Temple and Lehmann bounds for the sech well in the s wave

In the continuum in three dimensions, H = −∇² + V(r) (ħ = 1, mass ½), with V(r) = −120 sech(r). Bound the lowest level E with ℓ = 0, using N-term polynomials in r times r e^(−3.5r) or in r² times r e^(−3.5r²) as reduced radial functions. Errors are relative to the binding energy.

Bounds are rounded outwards (lower ones down, upper ones up), and Temple's parameter ρ is rounded down. Errors and the gap come from the printed numbers.

Temple's bound, E ≥ ⟨H⟩ − σ²/(ρ − ⟨H⟩) with σ² = ⟨H²⟩ − ⟨H⟩², follows from (H − E)(H − ρ) ≥ 0. It needs a ρ above ⟨H⟩ and no higher than the rest of this sector's spectrum. Interval arithmetic shows V ≥ −15.876 − 0.00556875/sinh²(0.75r) − 103.899375 sech²(0.75r). That Pöschl–Teller potential, a constant plus α²s(s − 1)/sinh²(αr) − α²b(b + 1) sech²(αr) with α = 0.75, s = 0.99 and b = 13.1, adds −α²(b − s − 2n)² to that constant for n nodes. It therefore has its second level at −15.876 − (0.75·10.11)² ≈ −73.37, so take ρ = −74. For reference, node counting gives −98.2708647 < E < −98.2708646. The tables give the N-term Ritz upper bound, that state's variance and Temple bound, and Lehmann's lower bound. Brackets give errors from the middle of the node count's interval.

For u = r e^(−3.5r), Hu/u = 7/r − 12.25 − 120 sech(r). ⟨1/r⟩ = 7/2 = 3.5 and ⟨sech(r)⟩ ≈ 0.8998913, so ⟨H⟩ ≈ −95.7370. The square is 49/r² − 171.5/r + 150.0625 − 1680 sech(r)/r + 2940 sech(r) + 14400 sech²(r), so ⟨H²⟩ ≈ 1200.500 − 600.250 + 150.063 − 5567.066 + 2645.681 + 11798.980 ≈ 9627.91 and σ² ≈ 462.34. Temple subtracts 462.34/21.737 ≈ 21.27.
With u normalized and ru added, the matrices of 1, H and H² are S ≈ [[1, 0.428571], [0.428571, 0.244898]], H ≈ [[−95.737, −41.6663], [−41.6663, −22.0122]] and G ≈ [[9627.91, 3975.83], [3975.83, 2051.32]]. From the unrounded entries, Ritz's equation is λ² + 159.152λ + 6064.57 ≈ 0. Lehmann's bound, the best Temple bound in the span, is the root below ρ of det(G − ρH − λ(H − ρS)), here λ² − 90.4169λ − 19167.0 ≈ 0.
N | Ritz | its σ² | its Temple bound | Lehmann
1 | −95.7 (2.6%) | 462.3 | −117.1 (19%) | −117.1 (19%)
2 | −95.9 (2.4%) | 310 | −110.1 (12%) | −100.5 (2.3%)
3 | −97.848 (0.43%) | 25.6 | −98.93 (0.67%) | −98.67 (0.41%)
4 | −98.16 (0.11%) | 55.8 | −100.5 (2.3%) | −98.67 (0.41%)
6 | −98.237 (0.034%) | 6.135 | −98.50 (0.23%) | −98.308 (0.038%)
8 | −98.2676 (0.0033%) | 3.71 | −98.43 (0.16%) | −98.292 (0.022%)
At N = 8 (1.1 s), the Ritz state's innermost 1% of probability carries 87% of σ², and its outermost 1% carries 1%.

For u = r e^(−3.5r²), Hu/u = 21 − 49r² − 120 sech(r). ⟨r²⟩ = 3/14 ≈ 0.2142857143 and ⟨sech(r)⟩ ≈ 0.9062064304, so ⟨H⟩ ≈ −98.24477165. The square is 441 − 2058r² + 2401r⁴ − 5040 sech(r) + 11760r² sech(r) + 14400 sech²(r), so ⟨H²⟩ ≈ 441.0000000 − 441.0000000 + 183.7500000 − 4567.2804093 + 2144.9759635 + 11891.5398677 ≈ 9652.985422 and σ² ≈ 0.95027. Temple subtracts 0.95027/24.245 ≈ 0.03919.
Adding r²u gives S ≈ [[1, 0.214286], [0.214286, 0.0765306]], H ≈ [[−98.2448, −21.1375], [−21.1375, −6.76913]] and G ≈ [[9652.99, 2083.48], [2083.48, 611.311]]. From the unrounded entries, Ritz's equation is λ² + 170.81175λ + 7129.0901 ≈ 0. Lehmann's is λ² + 161.1439λ + 6178.228 ≈ 0.
N | Ritz | its σ² | its Temple bound | Lehmann
1 | −98.244 (0.027%) | 0.950 | −98.284 (0.013%) | −98.284 (0.013%)
2 | −98.2539 (0.017%) | 0.816 | −98.288 (0.017%) | −98.282 (0.011%)
3 | −98.270747 (0.00012%) | 0.00775 | −98.27107 (0.00021%) | −98.27102 (0.00016%)
4 | −98.270802 (0.000064%) | 0.00540 | −98.27103 (0.00017%) | −98.27101 (0.00015%)
6 | −98.27086424 (4.2×10⁻⁷%) | 0.0000486 | −98.2708663 (1.7×10⁻⁶%) | −98.2708661 (1.5×10⁻⁶%)
At N = 6 (1.3 s), the Ritz state's innermost 1% of probability carries 3% of σ², and its outermost 1% carries 60%.

With ρ = −74, the tables give at best −98.2708661 ≤ E ≤ −98.27086424, a gap of 1.9×10⁻⁶%.